The C–Cl spin correlation in CCl⁺ from energy bounds alone

CCl⁺ has a bond of 1.54 Å, with z pointing from C to Cl. Ĥ is the Coulomb Hamiltonian of 10 electrons (12 more are frozen) in 8 orbitals: 5σ² 6σ² 2π⁴ 7σ² of Hartree–Fock (RHF) in cc-pVTZ, and the 3 virtual combinations closest to the STO-3G space. Its rounded integrals define a finite-basis problem, not the continuum one. Energies are in mEh, with totals counted from E(RHF) = −496.936 Eh. The Fock levels are 5σ −1586 (70% on Cl), 6σ −1122 (65% on Cl), 2π −873 (84% on Cl), 7σ −836 (82% on C), 3π −211 (84% on C) and 8σ 149 (54% on C). Percentages are uncertified weights of orbitals on atoms and, below, of vectors in excitations i → a of the RHF determinant (only the largest are listed).

ψ is the lowest of 328 ¹A₁ states (in C₂v), and A is the C–Cl spin correlation, the scalar product of the valence spins on the two atoms. Operators are projected on these states. Atomic orbitals are the valence STO-3G functions, projected on the active orbitals and Löwdin-orthogonalized. Enclose ⟨A⟩ in ψ from the concavity of the lowest energy of Ĥ + λA, using a sharp floor under the second level and these trial states, found anew at each λ in fixed orbitals: configuration interaction truncated by excitation rank. Bounds are rounded outwards. Widths are taken from the printed bounds; other table entries, intermediate steps and diagnostics use unrounded values.

As exceptions, the worked example's bounds on ⟨A⟩, its δ, each λ* and ratios quoted in the text come from the printed numbers. The Ritz bound U is rounded up, and Temple's L down.

The RHF value is −0.777. A's spectrum lies between A₋ = −3.75 and A₊ = 0. With ψ as a trial state, the lowest ¹A₁ level of Ĥ + λ(A + 0.78) obeys E₀(λ) ≤ E₀(0) + λ(⟨A⟩ + 0.78). So ⟨A⟩ is enclosed by a Ritz bound U ≥ E₀(0) and Temple's L = E − σ²/(β − E) ≤ E₀(±λ), where E and σ are a trial state's mean energy and spread. β is the second level (at λ = 0, 86% 2π → 3π) rounded down, and is proved by an untimed Cholesky factorization after lifting the lowest state. λ is in mEh.

CISDT (127 functions) has U = −87.3. At λ = 100, L = −115.13 − 111.75²/(153 + 115.13) ≈ −161.8, so ⟨A⟩ ≥ −0.78 + (−161.8 + 87.3)/100 ≈ −1.53. At λ = −200, L = −80.68 − 64.160²/(231 + 80.68) ≈ −93.9, so ⟨A⟩ ≤ −0.78 + (−87.3 + 93.9)/200 ≈ −0.74.
λ | E | σ | β | L | ⟨A⟩
−500 | −140.6 | 88.8 | 197 | −164.0 | ≤ −0.62
−200 | −80.7 | 64.2 | 231 | −93.9 | ≤ −0.74
−100 | −77.4 | 70.2 | 218 | −94.2 | ≤ −0.71
−50 | −80.5 | 76.4 | 206 | −101.0 | ≤ −0.50
0 | −87.4 | 85.0 | 192 | −113.3 | –
20 | −91.3 | 89.2 | 185 | −120.2 | ≥ −2.43
50 | −98.7 | 96.5 | 174 | −132.9 | ≥ −1.70
100 | −115.1 | 112 | 153 | −161.8 | ≥ −1.53
200 | −166.6 | 160 | 103 | −261.3 | ≥ −1.65
500 | −502.9 | 465 | −180 | −1173.1 | ≥ −2.96

Summed over excited states, the uncertified curvature −E₀″(0) is χ = 2×0.411²/391 (71% 2π → 3π) + 2×0.272²/704 (74% 2π² → 3π²) + 2×0.317²/823 (40% 2π² → 3π²) + 2×0.264²/1650 (49% 5σ 2π → 3π 8σ) + … ≈ 0.00188. If the uncertainty δ = U − L(0) = 26.0 and χ stayed constant, ±λ would give a width of 2δ/λ + χλ, which is least, 0.63, at λ* = √(52.0/0.00188) ≈ 170. Of the actual 0.79, rounding aside, about 60% comes from the errors of L, 33% from curvature and the rest from the error of U. Upper bounds E cannot replace L: doing so at λ = ±10 would claim [−0.9686, −0.9509], and miss the true −0.9740.

For each trial space, trying round λ in a range set by λ*, the excitation gap and A's spread, and with the width in units of 0.197, the distance from RHF's −0.777 to the uncertified true −0.974:
trial | dimension | ms each | δ | λ* | best λ tried | lower | upper | width
RHF | 1 | <0.1 | 620 | 810 | 200, −500 | A₋ | A₊ | 19
CISD | 44 | 0.5 | 71 | 270 | ±200 | −2.0 | −0.5 | 7.6
CISDT | 127 | 2 | 26 | 170 | 100, −200 | −1.53 | −0.74 | 4.0
CISDTQ | 251 | 5 | 4.0 | 65 | ±50 | −1.13 | −0.86 | 1.4
CISDTQ5 | 309 | 7 | 0.31 | 18 | ±20 | −1.011 | −0.941 | 0.36

From CISDT to CISDTQ5, δ shrinks 84-fold and the width 11-fold. The RHF value, −0.7767, is first excluded by CISDTQ, and CISDTQ5 proves that correlation in this space lowers ⟨A⟩ by 0.164 to 0.235. ⟨A⟩ is negative, as CISD is the first to prove.

Varying C–Cl, with new orbitals but λ kept near its best value above, CISDTQ5 gives:
C–Cl | RHF value | β − U | δ | λ | lower | upper
1.30 Å | −0.9 | 405 | 0.11 | ±10 | −1.085 | −1.047
1.54 Å | −0.78 | 283 | 0.31 | ±20 | −1.011 | −0.941
1.80 Å | −0.65 | 178 | 0.75 | ±20 | −0.99 | −0.86
2.10 Å | −0.51 | 93 | 0.70 | ±20 | −0.97 | −0.83
2.50 Å | −0.38 | 31 | 0.17 | ±10 | −0.963 | −0.889